Linear HeHHe⁴⁺ along a magnetic field of 4.7e9 T

Nuclei of charges 2, 1 and 2 are fixed on the z axis at −0.2, 0 and 0.2, at distances r₁, r₂ and r₃ from the electron. In atomic units the nonrelativistic electron has H = ½(p + A)² − 10000 − 2/r₁ − 1/r₂ − 2/r₃, with A = 10000(−y, x, 0), so B = 20000, and the lowest Landau level is at 0. In the 3D continuum, enclose E, the lowest level with L_z = 0.

Bounds, including those on constants and percentages, are rounded outwards (lower ones down, upper ones up), as are the least and greatest depths. Gaps and percentages come from the printed numbers.

A share 0.049 of p²/2 holds the united charge's level n = 1 at −12.5/0.049, and lowers the Landau level by 10000(1 − √0.951) ≈ 248, so E ≥ −504.

The Landau level n costs 20000n. Let Vₙ(z) be the attraction's element between levels 0 and n. A unit charge at the origin has V₀ = 100·g, with ζ = 100·|z| and g = √π exp(ζ²) erfc ζ. That peaks at √(10000π) ≤ 178, where (Vₙ/V₀)² = 1/4, 9/64 and 25/256 for n = 1, 2, 3, and falls as 1/|z| − 0.00005/|z|³. On n ≥ 1, a computed matrix norm gives 1/r ≤ 1.61n√B, so the attraction uses at most 5·1.61/√20000 ≤ 0.057 of those levels' cost. Completing the square on them puts E between the lowest levels of the 1D wells V₀ (of all the nuclei) and
  W = V₀ + Y/0.943,  Y = Σ Vₙχₙ over all n ≥ 1.
Freezing z gives χₙ = Vₙ/(20000n), and Schur's test allows the smoothed χₙ = (20000n + ½p_z²)⁻¹Vₙ. The table's Y is summed from unrounded Vₙ.
z | axial attraction | V₀ | V₁ | V₂ | frozen Y | smoothed Y
0 | ∞ | 197 | 88.6 | 66 | 0.69 | 0.35
0.1 | 36.7 | 36.5 | 0.149 | 0.0021 | 1.1e-6 | 1.1e-6
0.2 | ∞ | 364 | 177 | 130 | 2.8 | 1.4
0.2025 | 810 | 283 | 104 | 64 | 0.71 | 0.58
0.205 | 410 | 228 | 63.7 | 33 | 0.24 | 0.26
0.21 | 210 | 161 | 27.4 | 10 | 0.040 | 0.057
0.22 | 109 | 99.8 | 7.42 | 1.4 | 0.0028 | 0.0044
0.25 | 48.4 | 47.7 | 0.720 | 0.037 | 2.6e-5 | 3.0e-5
0.4 | 15.8 | 15.8 | 0.0136 | 4.7e-5 | 9.3e-9 | 9.4e-9

The nodes of u″ = −q²u, q² = 2(depth + ε), count the levels below ε. Take ε = −96.6 with the frozen W's greatest depth in each step, and ε = −46.3 with V₀'s least. Start from u′(0) = 0, by symmetry, and carry q and u′/u unrounded.
z | greatest | q | final u′/u | least | q | final u′/u
0 to 0.01 | 198 | 14.2 | −2.04 | 95.7 | 9.94 | −0.991
0.01 to 0.06 | 96 | 1.10i | −2.21 | 38.3 | 4.00i | −0.212
0.06 to 0.15 | 51.7 | 9.48i | 5.19 | 36 | 4.54i | 1.57
0.15 to 0.18 | 102 | 3.29 | 4.21 | 51.5 | 3.22 | 1.20
0.18 to 0.19 | 163 | 11.5 | 2.76 | 101 | 10.5 | 0.104
0.19 to 0.197 | 272 | 18.7 | 0.285 | 161 | 15.1 | −1.51
0.197 to 0.203 | 368 | 23.3 | −2.99 | 270 | 21.2 | −4.24
0.203 to 0.21 | 272 | 18.7 | −5.58 | 161 | 15.1 | −6.04
0.21 to 0.22 | 162 | 11.4 | −7.30 | 99.6 | 10.3 | −7.56
0.22 to 0.25 | 100 | 2.61 | −9.61 | 47.5 | 1.55 | −9.88
Beyond 0.25 the depths 47.8 and 0 add a node if u′/u < −9.88 and −9.62. With 0 and 1 nodes in z > 0, −96.6 ≤ E ≤ −46.3.

With fine steps, and χ₁ to χ_N smoothed and used in the trial f(z)(|0⟩ + Σχₙ|n⟩):
N | lower | upper | gap/binding | seconds
0 | −66.078 | −66.010 | 0.10% | 0.8
1 | −66.068 | −66.042 | 0.039% | 0.8
3 | −66.065 | −66.050 | 0.023% | 0.8
10 | −66.0633 | −66.0541 | 0.014% | 0.8
40 | −66.0630 | −66.0547 | 0.013% | 0.8
Relative gaps use the electron's binding energy at the best upper bound, 66.0547, or about 1800 eV. The adiabatic approximation, which keeps V₀ alone, has its level between −66.0145 and −66.0101. So the fine steps account for a gap of at most 0.0067%, and that approximation misses between 0.060% and 0.081% of the binding. The binding energy is overstated 7.6 times by the shared kinetic energy.

The adiabatic state has ⟨V₀⟩ ≈ 78.7 and √⟨z²⟩ ≈ 0.184 (uncertified), and rms distance from the axis √(2/20000) ≈ 0.0100.

At spacing R the nuclei repel with 6/R:
R | E from | to | total from | to
0.05 | −126.642 | −126.625 | −6.642 | −6.625
0.1 | −93.516 | −93.504 | −33.516 | −33.504
0.15 | −76.115 | −76.105 | −36.115 | −36.105
0.2 | −66.063 | −66.054 | −36.063 | −36.054
0.3 | −56.453 | −56.444 | −36.453 | −36.444
0.4 | −53.044 | −53.035 | −38.044 | −38.035
0.8 | −50.020 | −50.010 | −42.520 | −42.510
So among equal spacings the total has a local minimum between R = 0.1 and 0.2. A lone He⁺ with L_z = 0 has its lowest level between −47.497 and −47.490, below every total here.